Handy–Bessis bounds for the well 2x⁴ − 3x

A particle on the whole line has H = p² + V, with V = 2x⁴ − 3x and ħ = 2m = 1. Bound the lowest level, E₀.

Bounds, including derived ones, are rounded outwards (lower ones down, upper ones up). Widths come from the printed numbers.

The lowest state has no node, so μₜ = ∫xᵗψ dx are the moments of a positive measure. For a test function h, (H − E)h = R with
  R = −h″ + (2x⁴ − 3x − E)h.
At E = E₀, ∫Rψ dx = 0. Taking h = xᵗ gives
  2μₜ₊₄ − 3μₜ₊₁ − Eμₜ − t(t − 1)μₜ₋₂ = 0
With μ₀ = 1, in terms of E, μ₁, μ₂ and μ₃,
  μ₄ = 0.5E + 1.5μ₁
  μ₅ = 0.5Eμ₁ + 1.5μ₂
  μ₆ = 1 + 0.5Eμ₂ + 1.5μ₃
  μ₇ = 0.75E + 5.25μ₁ + 0.5Eμ₃

Their Hankel matrix must be positive. For instance,
  μ₂μ₄ − μ₃² = 0.5Eμ₂ + 1.5μ₁μ₂ − μ₃² ≥ 0
  μ₄μ₆ − μ₅² = 0.5E + 1.5μ₁ + 0.25E²μ₂ + 0.75Eμ₃ − 0.25E²μ₁² − 0.75Eμ₁μ₂ + 2.25μ₁μ₃ − 2.25μ₂² ≥ 0
Where that fails, some h has R > 0, which the integral above forbids at E₀. At E = −0.4,
  h = x⁴ − 2x³ − 2x² + 2x + 5.2
  h″ = 12x² − 12x − 4
  R = 2x⁸ − 4x⁷ − 4x⁶ + x⁵ + 16.8x⁴ + 5.2x³ − 18.8x² − 2.8x + 6.08
R is positive, with minimum 0.099 at x ≈ 0.767. As h > 0 too, the local energy E + R/h exceeds E, and E₀ > −0.4 (Barta).
At E = 2,
  h = x⁶ − 3x⁵ − 6x⁴ + 15x³ + 23x² − 23x − 27
  h″ = 30x⁴ − 60x³ − 72x² + 90x + 46
  R = 2x¹⁰ − 6x⁹ − 12x⁸ + 27x⁷ + 53x⁶ − 22x⁵ − 117x⁴ − 39x³ + 95x² + 37x + 8
R is positive, with minimum 4.5 at x ≈ −0.188. Here h changes sign at x ≈ −0.910 and 1.53. Kept only where h < 0, so that hR < 0, the test function is a trial state of energy below E, so E₀ < 2.
The table has the best bounds found as more moments are used, each with an exactly checked h. Diagonalization guides the search for E. The interval's width is relative to the first excitation energy, E₁ − E₀ ≈ 4.02.

moments up to | matrix size | E₀ | width | seconds
x⁴ | 3 | ≥ −1.7 | — | 0.02
x⁶ | 4 | ≥ −1.7 | — | 0.02
x⁸ | 5 | ≥ −0.4 | — | 0.03
x¹⁰ | 6 | [0.08, 1.6] | 0.38 | 0.03
x¹² | 7 | [0.25, 0.90] | 0.16 | 0.04
x¹⁴ | 8 | [0.55, 0.86] | 0.077 | 0.04
x¹⁶ | 9 | [0.55, 0.668] | 0.029 | 0.05
x²⁰ | 11 | [0.627, 0.644] | 0.0042 | 0.07
x²⁴ | 13 | [0.6335, 0.6358] | 5.7×10⁻⁴ | 0.1
x²⁸ | 15 | [0.63401, 0.63429] | 7.0×10⁻⁵ | 0.1
x³² | 17 | [0.634124, 0.634160] | 9.0×10⁻⁶ | 0.2
x⁴⁰ | 21 | [0.63415059, 0.63415114] | 1.4×10⁻⁷ | 0.4

Any positive factor may multiply both the measure and the test function, which changes the recursion. With moments up to x¹⁴, and factors scaled to the diagonalized state's size:

factor | E₀ | width
exp(−0.2x²) | [0.587, 0.74] | 0.038
exp(−0.6x²) | [0.600, 0.645] | 0.011
exp(−1.5x²) | [0.626, 0.6384] | 0.0031

With the factor exp(−1.5x²),
  R = −h″ + 6xh′ + (2x⁴ − 9x² − 3x + 3 − E)h
  2μₜ₊₄ − 9μₜ₊₂ − 3μₜ₊₁ + [3(2t + 1) − E]μₜ − t(t − 1)μₜ₋₂ = 0
At E = 0.54,
  h = x⁶ + 10x⁵ + 40x⁴ + 60x³ + 93x² + 68x + 78
  h′ = 6x⁵ + 50x⁴ + 160x³ + 180x² + 186x + 68
  h″ = 30x⁴ + 200x³ + 480x² + 360x + 186
  R = 2x¹⁰ + 20x⁹ + 71x⁸ + 27x⁷ − 165.54x⁶ − 199.4x⁵ + 167.4x⁴ + 136.6x³ − 41.22x² − 18.72x + 5.88
R is positive, with minimum 1.0 at x ≈ 0.294. Also h > 0, so E₀ > 0.54.
At E = 0.65,
  h = x⁸ + x⁷ − x⁶ − 5.7x⁵ − 13x⁴ − 22x³ − 35x² − 26.5x − 29.76
  h′ = 8x⁷ + 7x⁶ − 6x⁵ − 28.5x⁴ − 52x³ − 66x² − 70x − 26.5
  h″ = 56x⁶ + 42x⁵ − 30x⁴ − 114x³ − 156x² − 132x − 70
  R = 2x¹² + 2x¹¹ − 11x¹⁰ − 23.4x⁹ + 30.35x⁸ + 54.65x⁷ − 30.25x⁶ − 42.395x⁵ + 8.93x⁴ + 9.8x³ + 1.09x² + 0.005x + 0.064
R is positive, with minimum 0.040 at x ≈ −0.295. Here h changes sign at x ≈ −1.71 and 2.45, so E₀ < 0.65.

moments up to | E₀ with this factor | width | seconds
x⁴ | ≥ −11.8 | — | 0.01
x⁶ | [−2.0, 3.5] | 1.4 | 0.02
x⁸ | [0.47, 1.6] | 0.28 | 0.02
x¹⁰ | [0.56, 0.81] | 0.062 | 0.03
x¹² | [0.591, 0.644] | 0.013 | 0.03
x¹⁴ | [0.626, 0.6384] | 0.0031 | 0.03
x¹⁶ | [0.63374, 0.6365] | 6.9×10⁻⁴ | 0.04
x²⁰ | [0.63403, 0.634170] | 3.5×10⁻⁵ | 0.06
x²⁴ | [0.6341494, 0.634157] | 1.9×10⁻⁶ | 0.09
x²⁸ | [0.63415051, 0.63415086] | 8.7×10⁻⁸ | 0.1

Together, these bounds put E₀ in [0.63415059, 0.63415086].

Perturbation theory about the oscillator 1.44x², whose lowest state is exp(−0.6x²), multiplies that state by 1 + h₁ + h₂ + …, with
  h₁ = (300x − 53x² − 50x⁴)/240
  h₂ = (−1227000x + 1441510x² − 586200x³ + 261031x⁴ − 270000x⁵ + 97700x⁶ + 22500x⁸)/1036800
Its partial sums, of the terms as rounded, compare with the best bounds on E₀ as follows.

order | energy term | sum | (sum − nearer bound)/(E₁ − E₀)
0 and 1 | 197/120 ≈ 1.64 | 1.64 | 0.25
2 | ≈ −2.78 | −1.14 | −0.44
3 | ≈ 9.24 | 8.10 | 1.9
4 | ≈ −54.90 | −46.80 | −12

Let E* be the lowest level for V = 2x⁴ − 1.5x. With test functions exp(−1.5x²) h,
  R = −h″ + 6xh′ + (2x⁴ − 9x² − 1.5x + 3 − E)h
  2μₜ₊₄ − 9μₜ₊₂ − 1.5μₜ₊₁ + [3(2t + 1) − E]μₜ − t(t − 1)μₜ₋₂ = 0
  μ₄ = −1.5 + 0.5E + 0.75μ₁ + 4.5μ₂
  μ₅ = −4.5μ₁ + 0.5Eμ₁ + 0.75μ₂ + 4.5μ₃
  μ₆ = −5.75 + 2.25E + 3.375μ₁ + 12.75μ₂ + 0.5Eμ₂ + 0.75μ₃
At E = 1.04,
  h = x⁴ + x³ + 3x² + 1.3x + 3.1
  h′ = 4x³ + 3x² + 6x + 1.3
  h″ = 12x² + 6x + 6
  R = 2x⁸ + 2x⁷ − 3x⁶ − 7.9x⁵ + 3.66x⁴ + 3.76x³ + 0.03x² − 0.302x + 0.076
R is positive, with minimum 0.045 at x ≈ 0.153. Also h > 0, so E* > 1.04.
At E = 1.27,
  h = x⁶ − 3x⁴ − 4x³ − 10x² − 5x − 11.4
  h′ = 6x⁵ − 12x³ − 12x² − 20x − 5
  h″ = 30x⁴ − 36x² − 24x − 20
  R = 2x¹⁰ − 15x⁸ − 9.5x⁷ + 44.73x⁶ + 30.5x⁵ − 33.99x⁴ − 18.92x³ + 8.8x² + 2.45x + 0.278
R is positive, with minimum 0.13 at x ≈ −0.111. Here h changes sign at x ≈ −1.93 and 2.57, so E* < 1.27.
Moments up to x²⁸ put E* in [1.15231656, 1.15231671], and E* − E₀ in [0.51816570, 0.51816612].